The equation of state of the spinless t–V model on the chain with third-neighbour bonds

Spinless fermions move on an infinite one-dimensional lattice. The bonds are of two types:
  α (first neighbours): j–(j+1), with t = 1, V = 1.5
  β (third neighbours): j–(j+3), with t = −0.3, V = 0.45
Each site has four bonds.

  H = Σ_bonds [−t T_ij + V n_i n_j],

with T_ij = c†_i c_j + h.c. and n_i = c†_i c_i. Let e(n) be the ground-state energy per site at n fermions per site. What do bounds on it prove about the chemical potential, the charge gap at n = 1/2 and phase separation?

Bounds are rounded outwards (lower ones down, upper ones up), the lines' intercepts down and trial values Φ up. Percentages come from the printed numbers.

Lower bounds come from Anderson's argument. In a symmetry-averaged state equivalent terms have equal means, so one cell of H − μ Σ n_i has the same mean as any cluster operator h with the same total coefficient for each type of term. That mean is at least the lowest level of h over all particle numbers. The coefficients are optimized on the sites 0 1 2 3 4 6, and then on 0 1 2 3 4 5 6 7 8 9 10 11 12, in 2 s a point. Upper bounds are from matrix-product states of bond dimension up to 56. The gap between the two is given relative to the energy that the upper bound gains over uncorrelated sites, filled at random.

At n = 1/2, with sites numbered from 1 as listed, the coefficients on six sites, at μ = 1.95, round to
  h = −0.11 T_12 − 0.04 T_23 − 0.47 T_34 − 0.38 T_45 + 0.12 T_14 − 0.03 T_25 + 0.21 T_46 − 0.22 n_1 n_2 + 0.45 n_2 n_3 + 0.66 n_3 n_4 + 0.61 n_4 n_5 + 0.46 n_1 n_4 − 0.01 n_2 n_5 − 0.12 n_1 − 0.11 n_2 − 0.55 n_3 − 0.87 n_4 − 0.3 n_5.
With 0, 1, 2, … fermions the lowest levels are about 0.00, −1.34, −1.436, −1.432, −1.433, −1.33, 0.00. The proved minimum gives e ≥ −1.4365 + 1.95 × 0.5 = −0.4615. A separate certificate, not shown, has less rounded coefficients, and its own minimum over all particle numbers gives −0.4597.

The table's other lower bounds, including all those on 13 sites, come from separate certificates that are not shown. Unless stated otherwise, what follows uses the better lower bound in each row. Each certificate holds at every density, as a line of slope μ below e(n).
n | lower bound, 6 sites | lower bound, 13 sites | upper bound | uncorrelated sites | gap | the better bound's line
1/5 | −0.3639 | −0.3275 | −0.3203 | 0.0780 | 1.8% | −0.0821 − 1.227n
1/4 | −0.4245 | −0.3853 | −0.3777 | 0.1219 | 1.5% | −0.1181 − 1.069n
1/3 | −0.5174 | −0.4657 | −0.4595 | 0.2167 | 0.92% | −0.1837 − 0.846n
1/2 | −0.4597 | −0.4178 | −0.4034 | 0.4875 | 1.6% | −1.3933 + 1.951n
2/3 | 0.1326 | 0.1843 | 0.1905 | 0.8667 | 0.92% | −2.9797 + 4.746n
3/4 | 0.5505 | 0.5897 | 0.5973 | 1.0969 | 1.5% | −3.1371 + 4.969n
4/5 | 0.8061 | 0.8425 | 0.8497 | 1.2480 | 1.8% | −3.2591 + 5.127n
Exactly, e(0) = 0 and e(1) = 1.95.

Since e is convex, its slopes on either side of n lie between those of any chords to a lower and a higher density. The best chords give:
  n = 1/5: μ ≥ (−0.3275 − 0)/0.2 ≥ −1.64 and μ ≤ (−0.3777 + 0.3275)/0.05 ≤ −1.00
  n = 1/4: μ ≥ (−0.3853 + 0.3203)/0.05 ≥ −1.30 and μ ≤ (−0.4595 + 0.3853)/(1/12) ≤ −0.89
  n = 1/3: μ ≥ (−0.4657 + 0.3777)/(1/12) ≥ −1.06 and μ ≤ (−0.4034 + 0.4657)/(1/6) ≤ 0.38
  n = 1/2: μ ≥ (−0.4178 + 0.4595)/(1/6) ≥ 0.25 and μ ≤ (0.1905 + 0.4178)/(1/6) ≤ 3.65
  n = 2/3: μ ≥ (0.1843 + 0.4034)/(1/6) ≥ 3.52 and μ ≤ (0.5973 − 0.1843)/(1/12) ≤ 4.96
  n = 3/4: μ ≥ (0.5897 − 0.1905)/(1/12) ≥ 4.79 and μ ≤ (0.8497 − 0.5897)/0.05 ≤ 5.20
  n = 4/5: μ ≥ (0.8425 − 0.5973)/0.05 ≥ 4.90 and μ ≤ (1.95 − 0.8425)/0.2 ≤ 5.54
The charge gap at n = 1/2, the jump of the slope, is at most 3.65 − 0.25 = 3.4. Chords cannot show that it is positive.

If two densities coexist, e is linear between them. That rules out these pairs, and any that enclose them:
  0 and 1/4: mixed with weights 1/5 and 4/5, they have energy at least −0.3083, but e(1/5) ≤ −0.3203;
  1/4 and 1/2: mixed with weights 2/3 and 1/3, they have energy at least −0.3962, but e(1/3) ≤ −0.4595;
  1/3 and 2/3: mixed with weights 1/2 and 1/2, they have energy at least −0.1407, but e(1/2) ≤ −0.4034;
  1/2 and 3/4: mixed with weights 1/3 and 2/3, they have energy at least 0.2538, but e(2/3) ≤ 0.1905;
  3/4 and 1: mixed with weights 4/5 and 1/5, they have energy at least 0.8617, but e(4/5) ≤ 0.8497.

At a given μ the density minimizes e − μn. A line a + sn and a trial value Φ of e − μn then require a + (s − μ)n ≤ Φ.
  At μ = 0 the state with n = 1/3 reaches −0.4595, so n ≥ (−0.4595 + 0.1837)/(−0.846) ≥ 0.32 and n ≤ (−0.4595 + 1.3933)/1.951 ≤ 0.48.
  At μ = 1.5 the state with n = 1/2 reaches −1.1534, so n ≥ (−1.1534 + 0.1837)/(−0.846 − 1.5) ≥ 0.41 and n ≤ (−1.1534 + 1.3933)/(1.951 − 1.5) ≤ 0.54.
  At μ = 2.5 the state with n = 1/2 reaches −1.6534, so n ≥ (−1.6534 + 1.3933)/(1.951 − 2.5) ≥ 0.47 and n ≤ (−1.6534 + 2.9797)/(4.746 − 2.5) ≤ 0.60.
  At μ = 4 the state with n = 2/3 reaches −2.4761, so n ≥ (−2.4761 + 1.3933)/(1.951 − 4) ≥ 0.52 and n ≤ (−2.4761 + 2.9797)/(4.746 − 4) ≤ 0.68.